The quadrupole moment Θ_zz of triplet SiN⁺ from energy bounds alone

SiN⁺ has a bond of 1.79 Å, with z pointing from Si to N. Ĥ is the Coulomb Hamiltonian of 8 electrons (12 more are frozen) in 8 orbitals: 5σ² 6σ² 7σ² 2π² of Hartree–Fock (ROHF) in cc-pVTZ, and the 3 virtual combinations closest to the STO-3G space. Its rounded integrals define a finite-basis problem, not the continuum one. Energies are in mEh, with totals counted from E(ROHF) = −343.002 Eh. The spin-averaged Fock levels are 5σ −1296 (81% on N), 6σ −853 (56% on Si), 7σ −677 (56% on Si), 2π −468 (91% on N), 3π −140 (92% on Si) and 8σ 132 (69% on Si). Percentages are uncertified weights of orbitals on atoms and, below, of vectors in excitations i → a of the ROHF determinant (only the largest are listed).

ψ is the lowest of 584 ³A₂ states (in C₂v), and A is the quadrupole moment Θ_zz, ½Σq(3z² − r²) over all charges q, about the centre of nuclear charge (in ea₀²). Operators are projected on these states. Enclose ⟨A⟩ in ψ from the concavity of the lowest energy of Ĥ + λA, using a sharp floor under the second level and these trial states, found anew at each λ in fixed orbitals: configuration interaction truncated by excitation rank. Bounds are rounded outwards. Widths are taken from the printed bounds; other table entries, intermediate steps and diagnostics use unrounded values.

As exceptions, the worked example's bounds on ⟨A⟩, its δ, each λ* and ratios quoted in the text come from the printed numbers. The Ritz bound U is rounded up, and Temple's L down.

Shell by shell, ROHF gives 30.524 (nuclei and frozen electrons) − 2×3.137 (5σ) − 2×4.363 (6σ) − 2×5.561 (7σ) − 2×3.507 (2π) ≈ −2.61. A's spectrum lies between A₋ = −13.2 and A₊ = 25.3. With ψ as a trial state, the lowest ³A₂ level of Ĥ + λ(A + 2.6) obeys E₀(λ) ≤ E₀(0) + λ(⟨A⟩ + 2.6). So ⟨A⟩ is enclosed by a Ritz bound U ≥ E₀(0) and Temple's L = E − σ²/(β − E) ≤ E₀(±λ), where E and σ are a trial state's mean energy and spread. β is the second level (at λ = 0, 76% 7σ² → 2π 3π) rounded down, and is proved by an untimed Cholesky factorization after lifting the lowest state. λ is in mEh per ea₀².

CISDT (280 functions) has U = −54.23. At λ = 10, L = −51.840 − 40.445²/(239 + 51.840) ≈ −57.47, so ⟨A⟩ ≥ −2.6 + (−57.47 + 54.23)/10 ≈ −3.0. At λ = −10, L = −65.337 − 50.418²/(101 + 65.337) ≈ −80.62, so ⟨A⟩ ≤ −2.6 + (−54.23 + 80.62)/10 ≈ 0.1.
λ | E | σ | β | L | ⟨A⟩
−50 | −294.50 | 139 | −297 | none | –
−20 | −85.67 | 55.8 | 13 | −117.26 | ≤ 0.6
−10 | −65.34 | 50.4 | 101 | −80.62 | ≤ 0.1
−5 | −58.66 | 47.8 | 142 | −70.05 | ≤ 0.6
−2 | −55.74 | 46.2 | 165 | −65.43 | ≤ 3.0
0 | −54.23 | 45.2 | 179 | −63.01 | –
2 | −53.08 | 44.2 | 193 | −61.03 | ≥ −6.0
5 | −51.98 | 42.8 | 213 | −58.89 | ≥ −3.6
10 | −51.84 | 40.4 | 239 | −57.47 | ≥ −3.0
20 | −57.55 | 36.3 | 264 | −61.65 | ≥ −3.0
50 | −116.56 | 28.6 | 293 | −118.57 | ≥ −3.9

Summed over excited states, the uncertified curvature −E₀″(0) is χ = 2×1.81²/293 (76% 2π → 3π) + 2×2.42²/623 (28% 6σ 7σ → 3π²) + 2×2.26²/641 (37% 6σ 7σ → 3π²) + 2×1.98²/664 (27% 6σ 7σ → 3π²) + … ≈ 0.0878. If the uncertainty δ = U − L(0) = 8.78 and χ stayed constant, ±λ would give a width of 2δ/λ + χλ, which is least, 2.5, at λ* = √(17.56/0.0878) ≈ 14. Of the actual 3.1, rounding aside, about 63% comes from the errors of L, 30% from curvature and the rest from the error of U. Upper bounds E cannot replace L: doing so at λ = ±0.2 would claim [−1.943, −1.926], and miss the true −1.908.

For each trial space, trying round λ in a range set by λ*, the excitation gap and A's spread, and with the width in units of 0.705, the distance from ROHF's −2.613 to the uncertified true −1.908:
trial | dimension | ms each | δ | λ* | best λ tried | lower | upper | width
ROHF | 1 | <0.1 | 320 | 85 | 50, −10 | −12 | A₊ | 53
CIS | 12 | 0.3 | 300 | 83 | 50, −10 | −7 | A₊ | 46
CISD | 91 | 1 | 22 | 22 | 20, −10 | −3.6 | 1.9 | 7.8
CISDT | 280 | 4 | 8.8 | 14 | ±10 | −3.0 | 0.1 | 4.4
CISDTQ | 496 | 26 | 0.22 | 2.2 | ±2 | −2.11 | −1.70 | 0.58
CISDTQ5 | 580 | 38 | 0.0043 | 0.31 | ±0.2 | −1.939 | −1.877 | 0.088

From CISDT to CISDTQ5, δ shrinks 2000-fold and the width 50-fold. The ROHF value, −2.6125, is first excluded by CISDTQ, and CISDTQ5 proves that correlation in this space raises ⟨A⟩ by 0.673 to 0.736 ea₀². ⟨A⟩ is negative, as CISDTQ is the first to prove. Of the uncertified shift, 0.705, changes of occupation (chiefly 5σ −0.013, 6σ −0.042, 7σ −0.050, 3π +0.081 and 8σ +0.034) supply 0.375. The other 0.330 is off-diagonal, A_pq times the density matrix, with its largest terms from 2π–3π (4×1.59×0.0426 ≈ 0.27), 6σ–8σ (2×3.27×0.0273 ≈ 0.18) and 6σ–7σ (2×1.63×(−0.0238) ≈ −0.078).

Varying Si–N, with new orbitals but λ kept near its best value above, CISDTQ5 gives:
Si–N | ROHF value | β − U | δ | λ | lower | upper
1.60 Å | −2.75 | 237 | 0.0049 | ±0.5 | −2.208 | −2.153
1.79 Å | −2.61 | 234 | 0.0043 | ±0.2 | −1.939 | −1.877
2.10 Å | −2.22 | 198 | 0.0022 | ±0.2 | −1.347 | −1.298
2.40 Å | −1.18 | 159 | 0.0014 | ±0.2 | −0.270 | −0.219
2.90 Å | 1.76 | 124 | 0.0012 | ±0.2 | 2.102 | 2.169

So ⟨A⟩ rises at each step from 1.60 Å to 2.90 Å, and it has opposite signs at 2.40 Å and 2.90 Å.